The equation of state of the Hubbard model on the square lattice of coupled ladders

Spin-½ electrons move on an infinite two-dimensional lattice with sites A and B in each cell. Each cell's bonds, with the far end's cell offset in brackets, are of three types:
  α (in ladders): A–B, with t = 1
  β (in ladders): A–A(0,1), B–B(0,1), with t = 1
  γ (between ladders): B–A(1,0), with t = 0.8
Each site has four bonds.

  H = −Σ_bonds t T_ij + Σ_sites U d_i,

with T_ij = Σ_σ (c†_iσ c_jσ + h.c.), n_i = n_i↑ + n_i↓ and d_i = n_i↑ n_i↓. Here U = 4. Let e(n) be the ground-state energy per site at n electrons per site. What do bounds on it prove about the chemical potential, the charge gap at n = 1/2 and phase separation?

Bounds are rounded outwards (lower ones down, upper ones up), and the lines' intercepts down; a tiny safety margin can shift even round values. Percentages come from the printed numbers.

Lower bounds come from Anderson's argument. In a symmetry-averaged state equivalent terms have equal means, so one cell of H − μ Σ n_i has the same mean as any cluster operator h with the same total coefficient for each type of term. That mean is at least the lowest level of h over all particle numbers. All sites are equivalent. The coefficients are optimized on the sites A00 B00 B01 A10, and then on B01 A10 B10 A11 B11 A12 B12 A21, there with T_ij and S_i·S_j allowed on further pairs (S_i the spin at i), in 4 s a point. Sites are named by position, so B10 is site B of cell (1,0). Upper bounds are from mean-field states or strips in matrix-product states of bond dimension up to 64. The gap between the two is given relative to the energy that the upper bound gains over uncorrelated sites, filled at random so as to minimize just the on-site terms.

At n = 1/2, with sites numbered from 1 as listed, the coefficients on four sites, at μ = −1.25, round to
  h = −T_12 − 2 T_23 − 0.8 T_24 + 0.87 d_1 + 4.76 d_2 + 1.79 d_3 + 0.58 d_4 − 0.04 n_1 + 1.96 n_2 + 0.75 n_3 − 0.17 n_4.
With 0, 1, 2, … electrons the lowest levels are about 0.00, −1.32, −2.177, −2.162, −1.80, −1.02, 0.20, 5.28, 13.00. The proved minimum gives e ≥ [−2.1768 − 1.25]/2 ≥ −1.714.

The table's other lower bounds, including all those on 8 sites, come from separate certificates that are not shown. Unless stated otherwise, what follows uses the better lower bound in each row. Each certificate holds at every density, as a line of slope μ below e(n).
n | lower bound, 4 sites | lower bound, 8 sites | upper bound | uncorrelated sites | gap | the better bound's line
1/4 | −0.951 | −0.908 | −0.714 | 0 | 27% | −0.289 − 2.477n
1/2 | −1.714 | −1.299 | −1.003 | 0 | 30% | −0.732 − 1.134n
3/4 | −1.849 | −1.375 | −0.963 | 0 | 43% | −1.712 + 0.449n
1 | −1.568 | −1.097 | −0.737 | 0 | 49% | −3.105 + 2.008n
5/4 | −0.849 | −0.375 | 0.040 | 1.000 | 43% | −4.833 + 3.566n
Exactly, e(0) = 0 and e(2) = 4.

Since e is convex, its slopes on either side of n lie between those of any chords to a lower and a higher density. The best chords give:
  n = 1/4: μ ≥ (−0.908 − 0)/0.25 ≥ −3.64 and μ ≤ (−1.003 + 0.908)/0.25 ≤ −0.38
  n = 1/2: μ ≥ (−1.299 + 0.714)/0.25 ≥ −2.34 and μ ≤ (−0.737 + 1.299)/0.5 ≤ 1.13
  n = 3/4: μ ≥ (−1.375 + 0.714)/0.5 ≥ −1.33 and μ ≤ (−0.737 + 1.375)/0.25 ≤ 2.56
  n = 1: μ ≥ (−1.097 + 1.003)/0.5 ≥ −0.19 and μ ≤ (0.040 + 1.097)/0.25 ≤ 4.55
  n = 5/4: μ ≥ (−0.375 + 0.737)/0.25 ≥ 1.44 and μ ≤ (4 + 0.375)/0.75 ≤ 5.84
The charge gap at n = 1/2, the jump of the slope, is at most 1.13 + 2.34 = 3.47. Chords cannot show that it is positive.

If two densities coexist, e is linear between them. That rules out these pairs, and any that enclose them:
  0 and 1/2: mixed with weights 1/2 and 1/2, they have energy at least −0.650, but e(1/4) ≤ −0.714;
  1/4 and 1: mixed with weights 2/3 and 1/3, they have energy at least −0.971, but e(1/2) ≤ −1.003;
  1/2 and 5/4: mixed with weights 1/3 and 2/3, they have energy at least −0.683, but e(1) ≤ −0.737;
  1 and 2: mixed with weights 3/4 and 1/4, they have energy at least 0.177, but e(5/4) ≤ 0.040.

At a given μ the density minimizes e − μn. A line a + sn and a trial value Φ of e − μn then require a + (s − μ)n ≤ Φ.
  At μ = −1.5 the state with n = 1/4 reaches −0.339, so n ≥ (−0.339 + 0.289)/(−2.477 + 1.5) ≥ 0.05 and n ≤ (−0.339 + 1.712)/(0.449 + 1.5) ≤ 0.71.
  At μ = 0 the state with n = 1/2 reaches −1.003, so n ≥ (−1.003 + 0.289)/(−2.477) ≥ 0.28 and n ≤ (−1.003 + 3.105)/2.008 ≤ 1.05.
  At μ = 1 the state with n = 1 reaches −1.737, so n ≥ (−1.737 + 0.732)/(−1.134 − 1) ≥ 0.47 and n ≤ (−1.737 + 4.833)/(3.566 − 1) ≤ 1.21.
  At μ = 2.5 the state with n = 1 reaches −3.237, so n ≥ (−3.237 + 1.712)/(0.449 − 2.5) ≥ 0.74 and n ≤ (−3.237 + 4.833)/(3.566 − 2.5) ≤ 1.50.